He⁺ in a cavity of radius 15 and in an electric field of 0.02, m = 2: a lower bound from the local energy, built term by term

An electron moves at distance r from a nucleus of charge 2 fixed at the origin. An electric field of 0.02 is parallel to z. A hard wall confines it to r ≤ 15. E is the lowest level with angular momentum 2 about the z axis. In atomic units
  H = −∇²/2 + V, with V = z/50 − 2/r.
A large variational calculation gives E ≈ −0.245071 (computed). The task is to prove a lower bound without a basis set.

The configurations are |z| ≤ r with r ≤ 15. The lowest state is unique and has no nodes beyond those that its symmetry forces, so it is χ times a function of r and z, where χ = (x + iy)². As ∇²χ = 0, ∇²(χf) = χΔf, where Δf = ∇²f + 2∇χ·∇f/χ. Then
  |∇r|² = 1, |∇z|² = 1, ∇r·∇z = z/r, Δr = 6/r, Δz = 0.

The local energy of φ = χ exp(−S) is
  W = Hφ/φ = V + ΔS/2 − |∇S|²/2.
For any state ψ of this form, integration by parts gives ⟨ψ|H − W|ψ⟩ = ∫|∇ψ − ψ∇φ/φ|²/2 ≥ 0, so E ≥ inf W (Barta's inequality). Here S must be finite inside the region. It may have cusps, but no kink across a surface, which would add a delta function to W. W is concave in the coefficients of S, so optimizing them is a convex problem with one constraint for each configuration, and only a few constraints are active. Adding a multiple of f to S changes W at the rate Δf/2 − ∇S·∇f. It can raise the best bound by at most its coefficient times the sum of these rates, weighted by the active constraints' Lagrange multipliers. Limits are for ε → 0⁺. Where W diverges, the constraint is that its leading coefficient is not negative, and the rates are those of that coefficient. The rates use the printed coefficients. Multipliers and optimized values are only computed. The multipliers add up to 1, apart from those where W diverges, and negligible ones are left out. “Proved” means that W ≥ the bound, with its denominators cleared, was verified rigorously for all configurations by Bernstein subdivision. Proved bounds are rounded down, and the gaps and their percentages come from the bounds and E as printed.

Start with S = αr + βz + γ ln(15 − r), for which
  W = (3α − 2)/r − β²/2 + z/50 − 3γ/(r(15 − r)) − γ/(2(15 − r)²) − (α − γ/(15 − r))²/2 − βz(α − γ/(15 − r))/r.
With γ = −0.2, β = 0.24 and α = 0.68, E ≥ −0.358 is proved, which leaves a gap of 0.11 to the computed E.
At the optimum, the active constraints are:
  (1) r = 13.4, z = −13.4 (along −z): multiplier 0.62
  (2) r = 2, z = 2 (along +z): multiplier 0.38
Constraint (1) lies on z = −r, where
  W = (3α − 2)/r − r/50 − 3γ/(r(15 − r)) − γ/(2(15 − r)²) − (α − β − γ/(15 − r))²/2.

Each new term comes from a scan of simple ones, with constants sized from the variational wave function. Every candidate in turn is added, with all the coefficients roughly optimized, and one is picked by how much of the gap it closes, with a penalty for a long Δf. The other candidates shown are sampled afterwards, favouring those that gain, but leaving out any that beat it or nearly tie. Pairs of the candidates shown are tried too, though some may be skipped. A pair is kept only if it looks clearly better than those tried that include the term picked and have no tiny coefficient. The search also tries dropping a term that it added earlier, or changing any constant in it. These tries are reported only when they are adopted.

Round 1. About 50 candidates are tried for a term δf, including these:
  f = ln(10 + r − z), Δf = 6/(r(10 + r − z)) − 2/(10 + r − z)² + 2z/(r(10 + r − z)²).
  f = ln(200 + r²), Δf = 14/(200 + r²) − 4r²/(200 + r²)².
  f = ln(50 + r²), Δf = 14/(50 + r²) − 4r²/(50 + r²)².
  f = z/(20 + r)², Δf = 6z/(20 + r)⁴ − 16z/(r(20 + r)³).
With all the coefficients optimized again:
  f | rates at (1), (2) | weighted sum | best δ | bound
  ln(10 + r − z) | −0.026, 0.15 | 0.041 | 4.9 | −0.261
  ln(200 + r²) | −0.024, 0.016 | −0.0088 | −9.8 | −0.303
  ln(50 + r²) | −0.042, 0.058 | −0.004 | −5.9 | −0.342
  z/(20 + r)² | 0.00028, −0.0023 | −0.00070 | −110 | −0.310
Keep ln(10 + r − z), so that S = αr + βz + γ ln(15 − r) + δ ln(10 + r − z).
With δ = 5, γ = −0.56, β = 0.53 and α = 0.247, E ≥ −0.2616 is proved, which leaves a gap of 0.017.
At the optimum, the active constraints are:
  (1) r = 11.4, z = −11.4 (along −z): multiplier 0.62
  (2) r = 4, z = −0.1 (at 91° to +z): multiplier 0.31
  (3) r = 14.1, z = 8.6 (at 52° to +z): multiplier 0.07

Round 2. About 45 candidates are tried for a term ηf, including these:
  f = ln(50 + z²), Δf = 2/(50 + z²) − 4z²/(50 + z²)².
  f = r² − z², Δf = 12.
  f = ln(100 + r² − z²), Δf = 12/(100 + r² − z²) − 4r²/(100 + r² − z²)² + 4z²/(100 + r² − z²)².
  f = r³z, Δf = 30rz.
  f = r², Δf = 14.
  f = z²/r, Δf = 2/r − 8z²/r³.
  f = r²/(5 + r), Δf = 14/(5 + r) − 10r/(5 + r)² + 2r²/(5 + r)³.
With all the coefficients optimized again:
  f | rates at (1), (2), (3) | weighted sum | best η | bound
  ln(50 + z²) | −0.025, 0.021, −0.13 | −0.018 | −0.17 | −0.2590
  r² − z² | 6, 0.78, −15 | 2.9 | 0.0011 | −0.2589
  ln(100 + r² − z²) | 0.06, 0.0044, −0.072 | 0.034 | 0.15 | −0.2590
  r³z | −900, −13, −7600 | −1100 | −0.0000077 | −0.2573
  r² | 2.95, 1.81, −30.2 | 0.28 | no gain (meaning under about 1% of what is left to gain)
  z²/r | −0.44, 0.26, −0.68 | −0.24 | −0.0099 | −0.2596
  r²/(5 + r) | 0.083, 0.10, −1.0 | 0.012 | 0.10 | −0.2607
Keep r³z, so that S = αr + βz + γ ln(15 − r) + δ ln(10 + r − z) + ηr³z.
With η = −0.000008, δ = 5, γ = −0.68, β = 0.504 and α = 0.244, E ≥ −0.2579 is proved, which leaves a gap of 0.013.
At the optimum, the active constraints are:
  (1) r = 4, z = −0.6 (at 99° to +z): multiplier 0.62
  (2) r = 11.9, z = −8.5 (at 136° to +z): multiplier 0.36
  (3) r = 14, z = 4.5 (at 71° to +z): multiplier 0.02

Round 3. Try other constants in the term ln(10 + r − z), written as ln(k + r − z):
  k = 2: −0.2681
  k = 5: −0.2614
  k = 30: −0.2542
  k = 50: −0.2540
Keep k = 50, so that S = αr + βz + γ ln(15 − r) + δ ln(50 + r − z) + ηr³z.
With η = −0.00002, δ = 58, γ = −0.77, β = 1.22 and α = −0.495, E ≥ −0.2542 is proved, which leaves a gap of 0.0091.
At the optimum, the active constraints are:
  (1) r = 11.5, z = −6.1 (at 122° to +z): multiplier 0.53
  (2) r = 3.6, z = −1 (at 106° to +z): multiplier 0.46
  (3) r = 13.8, z = 0.1 (at 90° to +z): multiplier 0.01

Round 4. About 45 candidates are tried for a term ζf, including these:
  f = 1/(3 + r − z), Δf = −6/(r(3 + r − z)²) + 4/(3 + r − z)³ − 4z/(r(3 + r − z)³).
  f = 1/(10 + r − z), Δf = −6/(r(10 + r − z)²) + 4/(10 + r − z)³ − 4z/(r(10 + r − z)³).
  f = ln(50 + z²).
  f = r² − z².
With all the coefficients optimized again:
  f | rates at (1), (2), (3) | weighted sum | best ζ | bound
  1/(3 + r − z) | 0.00082, 0.0020, 0.0025 | 0.0014 | 0.44 | −0.2534
  1/(10 + r − z) | 0.00041, −0.00022, 0.0012 | 0.00013 | 12 | −0.2531
  ln(50 + z²) | 0.0012, 0.018, 0.019 | 0.0091 | 0.37 | −0.2508
  r² − z² | −4.4, 1.8, −23 | −1.7 | −0.0027 | −0.2516
Keep ln(50 + z²), so that S = αr + βz + γ ln(15 − r) + δ ln(50 + r − z) + ηr³z + ζ ln(50 + z²).
With ζ = 0.37, η = −0.00003, δ = 66, γ = −0.8, β = 1.395 and α = −0.647, E ≥ −0.251 is proved, which leaves a gap of 0.0059.
At the optimum, the active constraints are:
  (1) r = 11.6, z = −6.6 (at 125° to +z): multiplier 0.441
  (2) r = 3.7, z = −1.9 (at 121° to +z): multiplier 0.38
  (3) r = 4.7, z = 1.4 (at 73° to +z): multiplier 0.17
  (4) r = 14, z = 3 (at 78° to +z): multiplier 0.009

Round 5. About 45 candidates are tried for a term κf, including these:
  f = ln(20 + r²), Δf = 14/(20 + r²) − 4r²/(20 + r²)².
  f = ln(20 + z²), Δf = 2/(20 + z²) − 4z²/(20 + z²)².
  f = ln(100 + r² − z²).
  f = z²/(200 + r²), Δf = 2/(200 + r²) − 22z²/(200 + r²)² + 8r²z²/(200 + r²)³.
  f = z³/(20 + r)³, Δf = 6z/(20 + r)³ − 36z³/(r(20 + r)⁴) + 12z³/(20 + r)⁵.
  f = z³, Δf = 6z.
  f = z²/r.
With all the coefficients optimized again:
  f | rates at (1), (2), (3), (4) | weighted sum | best κ | bound
  ln(20 + r²) | −0.033, 0.069, −0.019, −0.14 | 0.0072 | 0.27 | −0.2494
  ln(20 + z²) | −0.013, 0.0077, −0.010, −0.095 | −0.0054 | −0.090 | −0.2505
  ln(100 + r² − z²) | −0.026, 0.022, −0.00034, −0.094 | −0.0040 | −0.14 | −0.2503
  z²/(200 + r²) | 0.0021, 0.0017, −0.00034, −0.0039 | 0.0015 | 0.64 | −0.2499
  z³/(20 + r)³ | −0.00048, −0.00025, 0.00012, −0.000077 | −0.00029 | −2.9 | −0.2502
  z³ | −15, −4.2, 2.0, −5.1 | −7.9 | −0.00020 | −0.2498
  z²/r | 0.082, −0.016, −0.021, −0.11 | 0.026 | no gain
Keep ln(20 + r²), so that S = αr + βz + γ ln(15 − r) + δ ln(50 + r − z) + ηr³z + ζ ln(50 + z²) + κ ln(20 + r²).
With κ = 0.26, ζ = 0.36, η = −0.000035, δ = 67, γ = −0.87, β = 1.407 and α = −0.724, E ≥ −0.2497 is proved, which leaves a gap of 0.0046.
At the optimum, the active constraints are:
  (1) r = 4.4, z = −2.2 (at 120° to +z): multiplier 0.386
  (2) r = 11.2, z = −6.9 (at 128° to +z): multiplier 0.36
  (3) r = 4.9, z = 1.2 (at 76° to +z): multiplier 0.2
  (4) r = 12.9, z = −6 (at 118° to +z): multiplier 0.04
  (5) r = 1, z = −1 (along −z): multiplier 0.01
  (6) r = 14.2, z = 2.9 (at 78° to +z): multiplier 0.004

Round 6. About 40 candidates are tried for a term νf, including these:
  f = ln(20 + r), Δf = 6/(r(20 + r)) − 1/(20 + r)².
  f = z³.
  f = ln(200 + r²).
  f = ln(100 + r² − z²).
  f = z³/(20 + r)³.
  f = ln(2 + r), Δf = 6/(r(2 + r)) − 1/(2 + r)².
  f = ln(1 + r + z), Δf = 6/(r(1 + r + z)) − 2/(1 + r + z)² − 2z/(r(1 + r + z)²).
The rates are left out, because not all their weighted sums are reliable.
With all the coefficients optimized again:
  f | best ν | bound
  ln(20 + r) | 1.4 | −0.2493
  z³ | −0.00015 | −0.2488
  ln(200 + r²) | −0.24 | −0.2493
  ln(100 + r² − z²) | −0.12 | −0.2491
  z³/(20 + r)³ | −2.0 | −0.2491
  ln(2 + r) | 0.091 | −0.2493
  ln(1 + r + z) | 0.011 | −0.2494
Keep z³, so that S = αr + βz + γ ln(15 − r) + δ ln(50 + r − z) + ηr³z + ζ ln(50 + z²) + κ ln(20 + r²) + νz³.
With ν = −0.00016, κ = 0.3, ζ = 0.34, η = −0.000035, δ = 67.2, γ = −0.88, β = 1.406 and α = −0.7336, E ≥ −0.249 is proved, which leaves a gap of 0.0039.
At the optimum, the active constraints are:
  (1) r = 4.8, z = 0.5 (at 84° to +z): multiplier 0.339
  (2) r = 4.4, z = −2.2 (at 120° to +z): multiplier 0.3
  (3) r = 10.3, z = −8.1 (at 142° to +z): multiplier 0.27
  (4) r = 13, z = −6.4 (at 119° to +z): multiplier 0.08
  (5) r = 1, z = −1 (along −z): multiplier 0.007
  (6) r = 14.2, z = 2.3 (at 81° to +z): multiplier 0.004

Round 7. About 40 candidates are tried for a term τf, including these:
  f = r² − z².
  f = ln(3 + r − z), Δf = 6/(r(3 + r − z)) − 2/(3 + r − z)² + 2z/(r(3 + r − z)²).
  f = z³/(20 + r)³.
  f = 1/(10 + r − z).
One more from the sample is left out, because its weighted sum of rates is unreliable.
With all the coefficients optimized again:
  f | rates at (1), (2), (3), (4), (5), (6) | weighted sum | best τ | bound
  r² − z² | −0.229, 1.99, 1.48, −10.3, 6, −33.9 | 0.0014 | no gain
  ln(3 + r − z) | 0.0093, −0.011, −0.013, −0.028, 0.30, −0.057 | −0.0040 | −0.26 | −0.2483
  z³/(20 + r)³ | 0.000086, −0.00027, 0.00051, −0.00033, −0.000063, 0.000012 | 0.000059 | no gain
  1/(10 + r − z) | −0.00032, 0.00048, 0.00039, 0.00078, −0.011, 0.0018 | 0.00013 | 12 | −0.2480
Keep 1/(10 + r − z), so that S = αr + βz + γ ln(15 − r) + δ ln(50 + r − z) + ηr³z + ζ ln(50 + z²) + κ ln(20 + r²) + νz³ + τ/(10 + r − z).
With τ = 12, ν = −0.00023, κ = 0.1, ζ = 0.3, η = −0.000038, δ = 82, γ = −0.84, β = 1.6269 and α = −0.9055, E ≥ −0.2481 is proved, which leaves a gap of 0.0030.

In all, S = −0.9055r + 1.6269z − 0.84 ln(15 − r) + 82 ln(50 + r − z) − 0.000038r³z + 0.3 ln(50 + z²) + 0.1 ln(20 + r²) − 0.00023z³ + 12/(10 + r − z)
gives E ≥ −0.2481. The gap is 2.7% of the first one. Optimized, all the terms give −0.2480, and leaving out one that was added earlier would give:
  without ln(50 + r − z): −0.2588
  without r³z: −0.2572
  without ln(50 + z²): −0.2506
  without ln(20 + r²): −0.2482
  without z³: −0.2493